A ferromagnet with one antiferromagnetic bond on a graph of six sites and nine bonds

For spins ½, Dᵢⱼ = 1/4 − Sᵢ·Sⱼ projects a pair on its singlet. Up to which K is the polarized state, of energy 0, a ground state?
  (a) H = 3D₁₂ + 4D₁₃ + 3D₂₄ + 4D₂₅ + 4D₂₆ + 3D₃₄ + 4D₃₅ + 3D₃₆ − K·D₂₃
  (b) H = 4D₁₂ + D₁₃ + 4D₂₃ + D₂₄ + 4D₂₅ + D₂₆ + D₃₅ + 4D₃₆ − K·D₃₄
  (c) H = D₁₂ + D₁₃ + D₂₃ + D₂₄ + D₂₅ + 2D₃₄ + 2D₃₅ + 2D₃₆ − K·D₂₆
  (d) H = D₁₂ + D₂₃ + D₂₄ + D₂₅ + D₂₆ + D₃₄ + D₃₅ + D₃₆ − K·D₁₃

Bounds are rounded outwards (lower ones down, upper ones up).

(a) By the octopus inequality of Caputo, Liggett and Richthammer, a star of positive couplings obeys Σᵢ JᵢDₖᵢ ≥ Σ JᵢJⱼDᵢⱼ/ΣJ, summed over the pairs of its ends, just as a star of conductances equals a mesh. Remove sites 1, 4, 5 and 6 in turn:
  3D₁₂ + 4D₁₃ ≥ (12/7)D₂₃
  3D₂₄ + 3D₃₄ ≥ (3/2)D₂₃, making (45/14)D₂₃
  4D₂₅ + 4D₃₅ ≥ 2D₂₃, making (73/14)D₂₃
  4D₂₆ + 3D₃₆ ≥ (12/7)D₂₃, making (97/14)D₂₃
So H ≥ (97/14 − K)D₂₃, whatever the number of flipped spins.

One flipped spin with amplitudes cᵢ has 2⟨ψ|Dᵢⱼ|ψ⟩ = (cᵢ − cⱼ)². Take the network's voltages, in reverse order: c₂ = 14, c₃ = 0,
  c₆ = (4c₂ + 3c₃)/7 = 8
  c₅ = (c₂ + c₃)/2 = 7
  c₄ = (c₂ + c₃)/2 = 7
  c₁ = (3c₂ + 4c₃)/7 = 6
Then 2⟨ψ|H|ψ⟩ = 3·8² + 4·6² + 3·7² + 4·7² + 4·6² + 3·7² + 4·7² + 3·8² − 14²K = 1358 − 196K. The threshold is exactly K = 97/14 ≈ 6.9286.

Subtracting the mean of c leaves this unchanged, and makes the squared norm 394 − 42²/6 = 100. At K = 7, then, the ground-state energy is at least 97/14 − 7 = −1/14 ≥ −0.0715 and at most (1358 − 1372)/(2·100) = −0.07. Numerically (uncertified) it is −0.07003.

(b) Remove sites 1, 5, 6 and 2 in turn:
  4D₁₂ + D₁₃ ≥ (4/5)D₂₃, making (24/5)D₂₃
  4D₂₅ + D₃₅ ≥ (4/5)D₂₃, making (28/5)D₂₃
  D₂₆ + 4D₃₆ ≥ (4/5)D₂₃, making (32/5)D₂₃
  (32/5)D₂₃ + D₂₄ ≥ (32/37)D₃₄
So H ≥ (32/37 − K)D₃₄.

The voltages are c₃ = 37, c₄ = 0,
  c₂ = (32c₃ + 5c₄)/37 = 32
  c₆ = (c₂ + 4c₃)/5 = 36
  c₅ = (4c₂ + c₃)/5 = 33
  c₁ = (4c₂ + c₃)/5 = 33
Then 2⟨ψ|H|ψ⟩ = 4·1² + 4² + 4·5² + 32² + 4·1² + 4² + 4² + 4·1² − 37²K = 1184 − 1369K. The threshold is exactly K = 32/37 ≈ 0.8649.

The squared norm becomes 5867 − 171²/6 = 1987/2. At K = 1, then, the ground-state energy is at least 32/37 − 1 = −5/37 ≥ −0.1352 and at most (1184 − 1369)/(2·(1987/2)) = −185/1987 ≤ −0.0931. Numerically it is −0.094.

(c) Remove sites 1, 4, 5 and 3 in turn:
  D₁₂ + D₁₃ ≥ (1/2)D₂₃, making (3/2)D₂₃
  D₂₄ + 2D₃₄ ≥ (2/3)D₂₃, making (13/6)D₂₃
  D₂₅ + 2D₃₅ ≥ (2/3)D₂₃, making (17/6)D₂₃
  (17/6)D₂₃ + 2D₃₆ ≥ (34/29)D₂₆
So H ≥ (34/29 − K)D₂₆.

The voltages are c₂ = 29, c₆ = 0,
  c₃ = (17c₂ + 12c₆)/29 = 17
  c₅ = (c₂ + 2c₃)/3 = 21
  c₄ = (c₂ + 2c₃)/3 = 21
  c₁ = (c₂ + c₃)/2 = 23
Then 2⟨ψ|H|ψ⟩ = 6² + 6² + 12² + 8² + 8² + 2·4² + 2·4² + 2·17² − 29²K = 986 − 841K. The threshold is exactly K = 34/29 ≈ 1.1724.

The squared norm becomes 2541 − 111²/6 = 975/2. At K = 2, then, the ground-state energy is at least 34/29 − 2 = −24/29 ≥ −0.8276 and at most (986 − 1682)/(2·(975/2)) = −232/325 ≤ −0.7138. Numerically it is −0.742.

(d) Remove sites 4, 5, 6 and 2 in turn:
  D₂₄ + D₃₄ ≥ (1/2)D₂₃, making (3/2)D₂₃
  D₂₅ + D₃₅ ≥ (1/2)D₂₃, making 2D₂₃
  D₂₆ + D₃₆ ≥ (1/2)D₂₃, making (5/2)D₂₃
  D₁₂ + (5/2)D₂₃ ≥ (5/7)D₁₃
So H ≥ (5/7 − K)D₁₃.

The voltages are c₁ = 7, c₃ = 0,
  c₂ = (2c₁ + 5c₃)/7 = 2
  c₆ = (c₂ + c₃)/2 = 1
  c₅ = (c₂ + c₃)/2 = 1
  c₄ = (c₂ + c₃)/2 = 1
Then 2⟨ψ|H|ψ⟩ = 5² + 2² + 1² + 1² + 1² + 1² + 1² + 1² − 7²K = 35 − 49K. The threshold is exactly K = 5/7 ≈ 0.7143.

The squared norm becomes 56 − 12²/6 = 32. At K = 1, then, the ground-state energy is at least 5/7 − 1 = −2/7 ≥ −0.2858 and at most (35 − 49)/(2·32) = −7/32 ≤ −0.2187. Numerically it is −0.225.